Extinction rate of branching run-and-tumble particles

Each site of an infinite chain is empty (0) or holds a particle (moving right, R, or left, L). Strings of adjacent sites change as follows:
R → 0 and L → 0 at rate 1 each
R0 → 0R and 0L → L0 at rate 1.5 each
R → L and L → R at rate 0.25 each
R0 → RR and 0L → LL at rate 0.25 each
RL → 00 at rate 0.25
RL → LR at rate 1
Bound the gap α above the empty state: the supremum of the rates at which the mean particle number decays exponentially from every finite start.

Bounds are rounded outwards (lower ones down, upper ones up). Percentages come from the printed bounds.

Let [w] count the occurrences of a pattern w, with * for any site, and let a prime denote the expected rate of change. Empty sites can be eliminated, as in [R0] = [R] − [RL] − [RR]. Then
[L]′ = −[L] + 0.25[R] − 0.25[LL] − 0.5[RL]
[R]′ = 0.25[L] − [R] − 0.5[RL] − 0.25[RR]
[LL]′ = 0.25[L] − 4.25[LL] + 0.25[LR] + 1.75[L*L] − 0.25[LLL] − 0.75[LRL] + 0.25[RLL]
[RL]′ = 0.25[LL] − 3.75[RL] + 0.25[RR] + 3.5[R*L] − 2.5[RLL] − 2.5[RRL]
[RR]′ = 0.25[R] + 0.25[LR] − 4.25[RR] + 1.75[R*R] − 0.75[RLR] + 0.25[RRL] − 0.25[RRR]

Lower bounds. These equations need not close. It is enough to find a combination F, at least a multiple of the particle number, with F′ ≤ −γF in every finite configuration; then α ≥ γ.
- F = [L] + [R] has F′ = −0.75[L] − 0.75[R] − 0.25[LL] − [RL] − 0.25[RR]. On the configurations R, L, RR, RL, LR, LL, −F′/F is 0.75, 0.75, 0.88, 1.25, 0.75, 0.88. In general −F′ − 0.75F = 0.25[RR] + [RL] + 0.25[LL] ≥ 0, so α ≥ 0.75.
- F = 12[L] + 12[R] − [LL] − 4[RL] − [RR] = 9[R] + 11[L] + [0L] + 3[R0] + 2[RR] has F′ = −9.25[L] − 9.25[R] + 0.25[LL] − 0.5[LR] + 3[RL] + 0.25[RR] − 1.75[L*L] + 0.25[LLL] + 0.75[LRL] − 14[R*L] − 1.75[R*R] + 9.75[RLL] + 0.75[RLR] + 9.75[RRL] + 0.25[RRR]. On the configurations R, L, RR, RL, LR, LL, −F′/F is 0.77, 0.77, 0.79, 0.78, 0.79, 0.79. In general −F′ − 0.77F = 0.01[R] + 0.01[L] + 0.52[RR] + 0.08[RL] + 0.5[LR] + 0.52[LL] + 1.75[R0R] + 14[R0L] + 1.5[RRR] + 4.25[RRL] + [RLR] + 4.25[RLL] + 1.75[L0L] + [LRL] + 1.5[LLL] ≥ 0, so α ≥ 0.77.

Upper bounds. Ending the process once its particles span more than 2 sites only speeds the decay. The shapes R, L, RR, RL, LR, LL then have the generator G = [[−1.5,0.25,0.25,0,0,0], [0.25,−1.5,0,0,0,0.25], [2,0,−4.25,0.25,0.25,0], [1,1,0.25,−3.75,1,0.25], [1,1,0.25,0,−6,0.25], [0,2,0,0.25,0.25,−4.25]]. The vector f = (19, 19, 14, 20, 9, 14) has −Gf = (20.25, 20.25, 14.25, 21, 9, 14.25) ≤ 1.07f, so α ≤ 1.07. Widths 1, 2, 3, 5, 7 with f optimized give 1.25, 1.07, 0.942, 0.844, 0.812 (the last in 2 s).

An F with F′ ≥ −γF likewise gives α ≤ γ. Linear programs over the patterns up to each length, verified in integers, give:
length | α ≥ | α ≤ | seconds
1 | 0.750 | 1.25 | 0.2
2 | 0.774 | 1.06 | 0.2
3 | 0.781 | 0.963 | 0.3
4 | 0.783 | 0.906 | 0.7
5 | 0.784 | 0.869 | 8

So 0.784 ≤ α ≤ 0.812, a width of 3.4% of the upper bound. Counts of single sites reach 92% of the upper bound.